Glauber dynamics of a lattice gas on the sawtooth chain

Every site of the sawtooth chain (each base site has 2 base bonds and 2 slanted bonds; each tip site has 2 slanted bonds) has a particle (●) or none (○). A configuration's weight has a factor 3/2 per base bond with both ends occupied, 0 per slanted bond with both ends occupied, 1/3 per particle on base sites and 1/5 per particle on tip sites. At rate 1 each site is redrawn given the rest. Bound the generator's least nonzero decay rate Δ, for all large periodic systems whose length is a multiple of 6 cells.

All bounds and ranges are rounded outwards (lower limits down, upper ones up). The percentage width comes from the printed bounds.

Dobrushin's bound. A one-site difference between two coupled copies heals at rate 1. It spreads to a neighbour no faster than its influence, the total variation by which it changes that neighbour's law. So Δ ≥ 1 − Σ influence. Throughout, outside neighbours are treated as independent, even if shared or adjacent, which only adds cases. A site's law, as one neighbour (the partner) changes, with one row for each value of its odds:
other neighbours | odds ●:○ without the partner | P(●) if the partner is ●, ○ | influence
base site, base bond:
base ●, slanted ●● | 0:1 | 0, 0 | 0
base ●, slanted ○○ | 1:2 | 3/7, 1/3 | 2/21
base ○, slanted ○○ | 1:3 | 1/3, 1/4 | 1/12
base site, slanted bond:
base ●●, slanted ● | 0:1 | 0, 0 | 0
base ●●, slanted ○ | 3:4 | 0, 3/7 | 3/7
base ●○, slanted ○ | 1:2 | 0, 1/3 | 1/3
base ○○, slanted ○ | 1:3 | 0, 1/4 | 1/4
tip site, slanted bond:
slanted ● | 0:1 | 0, 0 | 0
slanted ○ | 1:5 | 0, 1/6 | 1/6
Here weighting base and tip sites 3:4 multiplies each term by the neighbour's weight over the site's, and 1 − max(2·2/21 + (8/3)·1/6, (3/2)·3/7) gives Δ ≥ 5/14.

Pairs. Minus the generator is a sum H of projectors hₓ = 1 − (conditional average over site x), which commute unless adjacent, so H² ≥ H + Σ{h,h′} over bonds. Also {h,h′} ≥ −c(th + h′/t) for any t > 0, with c the two sites' maximal correlation given the rest. The largest distinct values:
bond | their odds without each other | joint weights | c²
base | 1:2, 1:2 | [[3,4], [4,8]] | 8²/(7·12·7·12) = 4/441
base | 1:2, 1:3 | [[3,6], [4,12]] | 12²/(9·16·7·18) = 1/126
base | 1:3, 1:3 | [[1,2], [2,6]] | 2²/(3·8·3·8) = 1/144
slanted | 3:4, 1:5 | [[0,15], [4,20]] | 60²/(15·24·4·35) = 1/14
slanted | 1:2, 1:5 | [[0,5], [2,10]] | 10²/(5·12·2·15) = 1/18
slanted | 1:3, 1:5 | [[0,5], [3,15]] | 15²/(5·18·3·20) = 1/24
So c ≤ 2/21 on base bonds and 0.2673 on slanted bonds. Then weighting base and tip sites 6:5 multiplies each term by the neighbour's weight over the site's, and 1 − max(2·2/21 + (5/3)·0.2673, (12/5)·0.2673) gives Δ ≥ 0.358.

The coefficient of h may depend on the other sites, which h leaves alone. An exact check shows {h,h′} + ah + a′h′ ≥ 0 with these a, listed by the site's odds without its partner, for partner ●, ○ (a dash where h vanishes):
base site, base bond: 1:2 → 0.02, 0.16; 1:3 → 0.01, 0.13
tip site, slanted bond: 1:5 → –, 0.28
base site, slanted bond: 3:4 → –, 0.26; 1:2 → –, 0.21; 1:3 → –, 0.16
Over its bonds, a site's a add up to 2·0.02 + 2·0.26 = 0.56 amid base ●●, slanted ○○ (base); 0.16 + 0.01 + 2·0.21 = 0.59 amid base ●○, slanted ○○ (base); 2·0.13 + 2·0.16 = 0.58 amid base ○○, slanted ○○ (base); 2·0.28 = 0.56 amid slanted ○○ (tip). The largest possible sum is 0.59, so Δ ≥ 0.41.

Clusters. A semidefinite program shares the products in H² among the bonds and the connected sets of k sites, so that each set's Σb{h,h′} + Σah is ≥ 0 for every boundary. Then Δ ≥ 1 − Σa, summed over the sets that contain a site.
k | shapes | boundary cases | Δ ≥ (each a constant) | Δ ≥ (each a depends on the neighbours) | unknowns in the latter | seconds
2 | 2 | 12 | 0.361 | 0.445 | 8 | 0.04
3 | 4 | 55 | 0.511 | 0.548 | 42 | 0.08
4 | 5 | 117 | 0.541 | 0.565 | 83 | 0.3
5 | 9 | 298 | 0.567 | 0.569 | 182 | 1
Without the positive products of non-neighbours, k = 5 gives 0.549.

Upper bound. Δ ≤ ⟨H²⟩/⟨H⟩ for any test function. Take Σεₓuₓ, with u = 1, 0 on ●, ○ and ε changing sign across slanted bonds only. With dₓ = hₓuₓ, the ratio is 1 + 2Σ_bonds Re(ε*ε′)⟨dd′⟩/Σ_sites |ε|²⟨d²⟩. Each average lies between its extremes over all boundary conditions of a surrounding patch:
patch | ⟨d²⟩ base | ⟨d²⟩ tip | ⟨dd′⟩ base | ⟨dd′⟩ slanted | Δ ≤
7 sites (0.02 s) | 0.152 to 0.173 | 0.0807 to 0.0891 | −0.0139 to −0.0111 | 0.0176 to 0.0209 | 0.647
10 sites (0.02 s) | 0.164 to 0.168 | 0.0824 to 0.0864 | −0.0134 to −0.012 | 0.0192 to 0.0203 | 0.604
14 sites (0.04 s) | 0.1667 to 0.1673 | 0.0829 to 0.0834 | −0.0132 to −0.013 | 0.0194 to 0.0196 | 0.587
20 sites (1 s) | 0.16711 to 0.16714 | 0.08296 to 0.08298 | −0.013144 to −0.013139 | 0.019492 to 0.019497 | 0.584
Per cell, the last is 1 + (−2·0.013139 − 4·0.019492)/(0.16714 + 0.08298). So 0.569 ≤ Δ ≤ 0.584, a width of 2.6% of the upper bound.